Cutting a 16-site piece of the square lattice into fragments: lower bounds in the Hubbard model

The sites, with one orbital each, lie on a square grid:

 1   2
 3   4   5   6
     7       8   9  10
    11  12  13  14  15  16

The 19 nearest-neighbour bonds are 1–2, 3–4–5–6, 8–9–10, 11–12–13–14–15–16, 1–3, 2–4, 4–7, 6–8, 7–11, 8–13, 9–14 and 10–15. The Hamiltonian is H = −t Σ hᵢⱼ + U Σ nᵢ↑nᵢ↓, where hᵢⱼ = Σσ (c†ᵢσ cⱼσ + h.c.) hops along a bond. Here t = 1 and U = 12, so energies are in units of t.

We bound E₀, the lowest energy of this finite lattice model with eight electrons, using interacting pieces of at most six sites.

Bounds are rounded outwards (lower ones down, upper ones up, after a tiny safety margin that can shift even round values), unless marked “about”. Gaps and percentages come from the printed numbers.

From above, the best determinant found, with Sᶻ = 3, gives −10.201 and a matrix-product state of bond dimension 200 gives E₀ ≤ −12.198, with a hopping energy of −13.1. For a lower bound, put xᵢ = nᵢ − 1 and qᵢ = xᵢ²/2. Since Σxᵢ = −8, the on-site terms equal 12Σqᵢ − 48, and any multiple μ(Σxᵢ + 8) can be subtracted. If H is cut into pieces, E₀ is at least the sum of their lowest eigenvalues, each taken over all electron numbers N and spins S (Anderson's bound).

Start with the bonds. Each term is shared equally among those of the 19 pieces that contain it. Here μ = −6. Like pieces share a row.

piece | how many | N, S | energy ≥
−h₁₂ + 6(q₁ + q₂) + 3(x₁ + x₂) | 5 | 1, 1/2 | −1.0001
−h₂₄ + 6q₂ + 3q₄ + 3x₂ + (3/2)x₄ | 4 | 1, 1/2 | −1.0001
−h₆₈ + 6q₆ + 4q₈ + 3x₆ + 2x₈ | 4 | 1, 1/2 | −1.0001
−h₈₉ + 4(q₈ + q₉) + 2(x₈ + x₉) | 5 | 1, 1/2 | −1.0001
−h₁₅,₁₆ + 4q₁₅ + 12q₁₆ + 2x₁₅ + 6x₁₆ | 1 | 1, 1/2 | −1.0001

So E₀ ≥ −5×1.0001 − 4×1.0001 − 4×1.0001 − 5×1.0001 − 1.0001 = −19.0019.

The next table tunes the shares, then adds a free-electron piece that spans the whole graph (its minimum is −Σ|one-electron levels|), and then lets overlapping pieces trade terms Sᵢ·Sⱼ, xᵢxⱼ and longer hops that cancel in the sum. Each entry has its own tuned μ. A piece that lies inside a larger one is dropped. A linking piece is a bond that those rings miss, with its neighbours if that makes at most six.

pieces | how many | sites in each | equal | tuned | free piece | trades | gap/hopping energy | seconds
bonds | 19 | 2 | −19.01 | −19.01 | −15.99 | −15.99 | 29% | 1.2
stars (a site and its neighbours) | 15 | 3–5 | −15.67 | −14.52 | −14.42 | −13.67 | 11% | 4.2
connected triples | 30 | 3 | −15.94 | −15.27 | −14.94 | −14.42 | 17% | 8.0
squares with linking pieces | 11 | 4–6 | −15.05 | −14.09 | −14.02 | −13.63 | 11% | 13
connected sets of four | 45 | 4 | −15.95 | −14.86 | −14.66 | −13.61 | 11% | 48
fused squares (joined in pairs where they share a bond) with linking pieces | 10 | 4–6 | −14.52 | −13.48 | −13.48 | −13.24 | 8.0% | 15
bonds with all their neighbours | 13 | 4–6 | −14.16 | −13.11 | −13.11 | −12.92 | 5.5% | 37

For the bonds with all their neighbours, the three steps remove 54%, 0% and 10% of the equal shares' gap. Without the free piece, the tuned bonds do worse than simply dropping U, which gives about −16.16.

Here is a whole certificate on the fused squares with linking pieces, with the shares from the column “tuned” rounded. Here μ = −6.3, which leaves a constant of 2.4. One piece is left with no terms. A piece's slack is its mean in the trial state less its bound.

piece | copies | N, S | energy ≥ | slack
−(h₁₂ + h₁₃) − 0.1(h₂₄ + h₃₄) + 12q₁ + 6.3(q₂ + q₃) − 0.1q₄ + 6.3x₁ + 3.5(x₂ + x₃) | 1 | 2, 0 | −2.251 | 0.068
−0.4(h₂₄ + h₃₄) − 0.7h₄₅ − 0.3(h₄₇ + h₅₆) + 2.9(q₂ + q₃) + 6.2q₄ + 5.9q₅ + 0.9q₆ + 2q₇ + 1.4(x₂ + x₃) + 3.2x₄ + 3.1x₅ + 0.6x₆ + x₇ | 1 | 3, 1/2 | −1.566 | 0.192
−0.5(h₂₄ + h₃₄) − 0.3h₄₅ − 0.7h₄₇ − 0.4h₇,₁₁ + 2.8(q₂ + q₃) + 5.9(q₄ + q₇) + 2.1q₅ + 1.3q₁₁ + 1.4(x₂ + x₃) + 3.1(x₄ + x₇) + 1.1x₅ + 0.8x₁₁ | 1 | 3, 1/2 | −1.922 | 0.222
−0.3h₇,₁₁ − 0.2h₁₁,₁₂ + 2.1q₇ + 3.8q₁₁ + 1.5q₁₂ + 1.1x₇ + 2x₁₁ + 0.8x₁₂ | 1 | 2, 0 | −0.490 | 0.037
−0.7h₅₆ − h₆₈ − 0.3h₈₉ − 0.4h₈,₁₃ + 4q₅ + 11.1q₆ + 7.7q₈ + q₉ + 1.5q₁₃ + 2.1x₅ + 5.7x₆ + 4.1x₈ + 0.5x₉ + 0.7x₁₃ | 1 | 2, 0 | −1.960 | 0.210
−0.3h₇,₁₁ − 0.2h₁₁,₁₂ + 2q₇ + 4q₁₁ + 1.8q₁₂ + 1.1x₇ + 2x₁₁ + x₁₂ | 1 | 1, 1/2 | −0.515 | 0.064
−0.7(h₈₉ + h₁₃,₁₄) − 0.2h₈,₁₃ − (h₉,₁₀ + h₉,₁₄) − 0.4h₁₀,₁₅ − 0.9h₁₄,₁₅ + 2.5(q₈ + q₁₃) + 11q₉ + 7q₁₀ + 11.1q₁₄ + 4q₁₅ + 1.3(x₈ + x₁₃) + 5.8(x₉ + x₁₄) + 3.6x₁₀ + 2.1x₁₅ | 1 | 3, 1/2 | −3.614 | 0.217
−0.4h₈,₁₃ − 0.6h₁₁,₁₂ − h₁₂,₁₃ − 0.3h₁₃,₁₄ + 1.8q₈ + 2.9q₁₁ + 8.7q₁₂ + 8q₁₃ + q₁₄ + 0.9x₈ + 1.5x₁₁ + 4.5x₁₂ + 4.3x₁₃ + 0.5x₁₄ | 1 | 2, 0 | −1.920 | 0.216
−0.6h₁₀,₁₅ − 0.1h₁₄,₁₅ − h₁₅,₁₆ + 5q₁₀ − 0.1q₁₄ + 8q₁₅ + 12q₁₆ + 2.7x₁₀ + 4.2x₁₅ + 6.3x₁₆ | 1 | 2, 0 | −1.711 | 0.126

So E₀ ≥ 2.4 − 2.251 − 1.566 − 1.922 − 0.490 − 1.960 − 0.515 − 3.614 − 1.920 − 1.711 = −13.549. The slacks add up to 1.352, which is this certificate's gap up to rounding, and 16% of that lies in the piece on {2, 3, 4, 5, 7, 11}. The best entry in the table of all the cuts gives −12.92 ≤ E₀ ≤ −12.198.